The saturation field of the spin-(½, 2) Heisenberg zigzag ladder with unequal legs

Each cell n ∈ ℤ has spins aₙ and bₙ of lengths ½ and 2 (ħ = 1), and

H = H₀ − h Sᶻ_total, with H₀ = Σₙ [aₙ·bₙ + bₙ·aₙ₊₁ + 0.75 aₙ·aₙ₊₁ + 0.5 bₙ·bₙ₊₁].

Bracket h_sat, the least h at which the polarized state is a ground state.

Upper bounds are rounded up.

The polarized state has ⟨H₀⟩ = 2 × 1 + 0.75 × 1/4 + 0.5 × 4 = 4.1875 per cell. A magnon (one spin lowered by a step) of momentum k costs an eigenvalue of h + T, where the Hermitian matrix T has

T_aa = −4.75 + 0.75 cos k, T_bb = −3 + 2 cos k, T_ab = 1 + e^(−ik).

With u = cos k, det(h + T) = h² + 2.75uh − 7.75h + 1.5u² − 13.75u + 12.25. This is h(h − 5) at k = 0 and (h − 5)(h − 5.5) at k = π. Over all k, the largest root in h occurs at k ≈ 0.733π. Below it a magnon lowers the energy, so h_sat ≥ h₁ = (233 − 24√14)/25 ≈ 5.728009.

For each spin let ν = s − Sᶻ and β = S⁺/√(2s). Then, summing the quadratic form over sites, H = const + β†(h + T)β + V, with

V = Σₙ [ν(aₙ)ν(bₙ) + ν(bₙ)ν(aₙ₊₁) + 0.75 ν(aₙ)ν(aₙ₊₁) + 0.5 ν(bₙ)ν(bₙ₊₁) + (h − 3) ν(bₙ)(ν(bₙ) − 1)/4].

Every part is nonnegative at h₁, so h_sat = h₁ exactly.

For comparison, H is the sum of the translates of

K = (1/2) (a₁·b₁ + a₂·b₂ + b₁·b₂) + b₁·a₂ + (3/4) a₁·a₂ − h[(1/2) (aᶻ₁ + aᶻ₂ + bᶻ₁ + bᶻ₂)],

whose polarized state lies below all its states with 1, 2, 3 and 4 magnons beyond h ≈ 7.7163, 5.818, 4.857 and 4.131 respectively (no larger number needs more than the highest of these), so h_sat ≤ 7.717. Adding to K the best terms that cancel between translates gives 5.72801.

With coupling g on bₙ·bₙ₊₁, the cluster a₁…b₃ confirms each h₁ as h_sat to 0.00001:

g | h₁ | reached at
−0.5 | 5.5 | k = π
0.25 | 69 − 24√7 ≈ 5.5020 | k ≈ 0.871π
0.75 | 7 | k = π
1 | 9 | k = π
1.5 | 13 | k = π
2 | 17 | k = π